Stacking of close-packed layers, with V₂, V₃, V₄ and V₆

An infinite stack of close-packed layers has each layer in position A, B or C, unlike the one below. Let δₖ be 1 if layers i − k and i have the same position, and 0 otherwise. The energy is the sum over i of w = V₂δ₂ + V₃δ₃ + V₄δ₄ + V₆δ₆. Bound the least energy per layer, E₀, over all sequences, for (V₂, V₃, V₄, V₆) = (1, 4, 3, −1), (2, 3, −2, 4) and (−1, 2, −1, 1).

Call a layer h if its two neighbours have the same position, and c otherwise. Then δ₂ = 1 after h, δ₃ = 1 after cc, δ₄ = 1 after chc, hch or hhh and δ₆ = 1 after ccccc, cchcc, chcch, chchh, chhhc, hcchc, hchch, hchhh, hhchc, hhhch or hhhhh. A sequence is a walk v → v′ on 16 states, the last four symbols, and w(x) is the cost of appending x. For any function u, u(v′) − u(v) telescopes, so E₀ ≥ min [w + u(v′) − u(v)] over all steps. Any cycle's mean cost is an upper bound, and the best u reaches the minimum mean cycle.

For (1, 4, 3, −1), no step is cheaper than appending c to chhh, so E₀ ≥ −1.

v | w(c) | w(h)
cccc | 3 | 1
ccch | 3 | 1
cchc | 3 | 4
cchh | 0 | 4
chcc | 4 | 0
chch | 3 | 0
chhc | 4 | 4
chhh | −1 | 4
hccc | 4 | 1
hcch | 2 | 1
hchc | 4 | 3
hchh | 0 | 3
hhcc | 4 | 1
hhch | 2 | 1
hhhc | 4 | 3
hhhh | 0 | 3

Write the state as abde, with c = +1 and h = −1. A linear program finds the best polynomial u of each degree.
Karp's algorithm finds the cycle (cchh) = 12R, which gives E₀ ≤ 3/2. Gaps are relative to the full range of the energy per layer, from the minimum to the maximum mean cycle, 25/14.
Degree 1, 4 coefficients: u = (−a − b)/2 gives E₀ ≥ 0, a gap of 84%.
Degree 2, 10 coefficients: u = (−7a − 8b − 27d − 4ab − 13ad − 13bd − 25be − 23de)/32 gives E₀ ≥ 11/8, a gap of 7.0%.
Degree 3, 14 coefficients: u = (3ab − 10a − 7b − 25d − 6e − 13ad − 27be − 19de − 9abe − 7ade)/32 gives E₀ ≥ 3/2. Then no excess Δ = w + u(v′) − u(v) − 3/2 is negative:

v | u | Δ(c) | Δ(h)
cccc | −15/4 | 3/2 | 15/4
ccch | 1/2 | 5/4 | 1/4
cchc | 1/4 | 0 | 3/4
cchh | 5/4 | 0 | 1/2
chcc | −5/4 | 9/4 | 1/2
chch | −3/2 | 3 | 3/4
chhc | 11/4 | 0 | 0
chhh | −3/4 | 0 | 7/2
hccc | −3/2 | 1/4 | 3/2
hcch | 3/4 | 0 | 0
hchc | 0 | 5/4 | 0
hchh | 3/4 | 1/2 | 0
hhcc | 1/4 | 3/4 | 0
hhch | 1/4 | 1/4 | 0
hhhc | 7/4 | 1 | 0
hhhh | 1/4 | 0 | 3/2

Δ vanishes along cchh → chhc → hhcc → hcch → cchh, which repeats (cchh), the polytype 12R with layers ABCACABCBCAB, so E₀ = (2V₂ + V₃)/4 = 3/2. The only other such cycle, (chhh) = 8H, shares no state with it, so there is no residual entropy. Now vary V₄ alone. As E₀ is concave, certificates at the crossings and limits (not shown) prove the whole table.

a ground state | E₀ | range
(h) = 2H | V₄ | V₄ ≤ −1
(chchhh) = 6H | (2V₄ − 1)/3 | −1 ≤ V₄ ≤ 2
(chhh) = 8H | V₄/2 | 2 ≤ V₄ ≤ 3
(cchh) = 12R | 3/2 | V₄ ≥ 3

For (2, 3, −2, 4), no step is cheaper than appending c to ccch, so E₀ ≥ −2.

v | w(c) | w(h)
cccc | 7 | 2
ccch | −2 | 2
cchc | 7 | 0
cchh | 0 | 0
chcc | 3 | 6
chch | −2 | 6
chhc | 3 | 0
chhh | 4 | 0
hccc | 3 | 2
hcch | 2 | 2
hchc | 3 | 4
hchh | 0 | 4
hhcc | 3 | 2
hhch | 2 | 2
hhhc | 3 | 4
hhhh | 0 | 4

Karp's algorithm finds the cycle (chh) = 9R, which gives E₀ ≤ 2/3. Gaps are relative to the full range, 19/3.
Degree 1, 4 coefficients: u = −a − b − d gives E₀ ≥ 0, a gap of 11%.
Degree 2, 10 coefficients: u = (15e + 7ad − 30a − 23b − 16d − 7ab − 14bd − 19de)/32 gives E₀ ≥ 3/8, a gap of 4.6%.
Degree 3, 14 coefficients: u = (6e + 7ad + 7ae − 26a − 26b − 19d − 7ab − 14bd − 16de − 7abe)/24 gives E₀ ≥ 2/3. Then no excess Δ = w + u(v′) − u(v) − 2/3 is negative:

v | u | Δ(c) | Δ(h)
cccc | −95/24 | 19/3 | 13/6
ccch | −25/8 | 0 | 13/6
cchc | −11/24 | 22/3 | 0
cchh | −55/24 | 10/3 | 1/3
chcc | 13/24 | 0 | 23/6
chch | 5/24 | 0 | 37/6
chhc | 41/24 | 1 | 0
chhh | −31/24 | 22/3 | 8/3
hccc | −43/24 | 1/6 | 0
hcch | −23/24 | 11/6 | 0
hchc | 23/8 | 0 | 2/3
hchh | 25/24 | 0 | 1
hhcc | 3/8 | 1/6 | 0
hhch | 19/8 | 11/6 | 0
hhhc | 65/24 | 0 | 3
hhhh | 49/24 | 0 | 10/3

Δ vanishes along hchh → chhc → hhch → hchh, which repeats (chh), the polytype 9R with layers ABCBCACAB, so E₀ = (2V₂ + V₄)/3 = 2/3. The only other such cycle, (ccchch) = 18R, shares no state with it, so there is no residual entropy. Now vary V₃ alone.

a ground state | E₀ | range
(c) = 3C | 4 + V₃ | V₃ ≤ −8
(cccch) = 10H | (4 + 3V₃)/5 | −8 ≤ V₃ ≤ −19/3
(cccchch) = 7H | (3V₃ − 2)/7 | −19/3 ≤ V₃ ≤ −1/2
(ccchch) = 18R | (V₃ − 1)/3 | −1/2 ≤ V₃ ≤ 3
(chh) = 9R | 2/3 | V₃ ≥ 3

For (−1, 2, −1, 1), no step is cheaper than appending h to cchc, so E₀ ≥ −1 − 1 = −2.

v | w(c) | w(h)
cccc | 3 | −1
ccch | −1 | −1
cchc | 3 | −2
cchh | 0 | −2
chcc | 2 | 0
chch | −1 | 0
chhc | 2 | −2
chhh | 1 | −2
hccc | 2 | −1
hcch | 0 | −1
hchc | 2 | −1
hchh | 0 | −1
hhcc | 2 | −1
hhch | 0 | −1
hhhc | 2 | −1
hhhh | 0 | −1

Degree 1, 4 coefficients: u = (−a − b − d − e)/2 gives E₀ ≥ −1. Then no excess Δ = w + u(v′) − u(v) + 1 is negative:

v | u | Δ(c) | Δ(h)
cccc | −2 | 4 | 1
ccch | −1 | 0 | 1
cchc | −1 | 4 | 0
cchh | 0 | 1 | 0
chcc | −1 | 3 | 2
chch | 0 | 0 | 2
chhc | 0 | 3 | 0
chhh | 1 | 2 | 0
hccc | −1 | 2 | 0
hcch | 0 | 0 | 0
hchc | 0 | 2 | 0
hchh | 1 | 0 | 0
hhcc | 0 | 2 | 0
hhch | 1 | 0 | 0
hhhc | 1 | 2 | 0
hhhh | 2 | 0 | 0

Δ vanishes along hhhh → hhhh, which repeats (h), the polytype 2H with layers AB, so E₀ = V₂ + V₄ + V₆ = −1. Other cycles, such as (ch) = 4H, (chh) = 9R and (chhhh) = 15R, have no excess either. In all, 10 steps on 8 states lie on such cycles. The largest eigenvalue of their adjacency matrix is the root 1.4036 of x⁵ − x⁴ − x² + x − 1, whose logarithm, 0.339, is the residual entropy per layer. Now vary V₃ alone.

a ground state | E₀ | range
(c) = 3C | 1 + V₃ | V₃ ≤ −3
(cccchch) = 7H | (3V₃ − 5)/7 | −3 ≤ V₃ ≤ −5/4
(ccchch) = 18R | (2V₃ − 5)/6 | −5/4 ≤ V₃ ≤ −1
(cchhhh) = 18R | (V₃ − 6)/6 | −1 ≤ V₃ ≤ 0
(h) = 2H | −1 | V₃ ≥ 0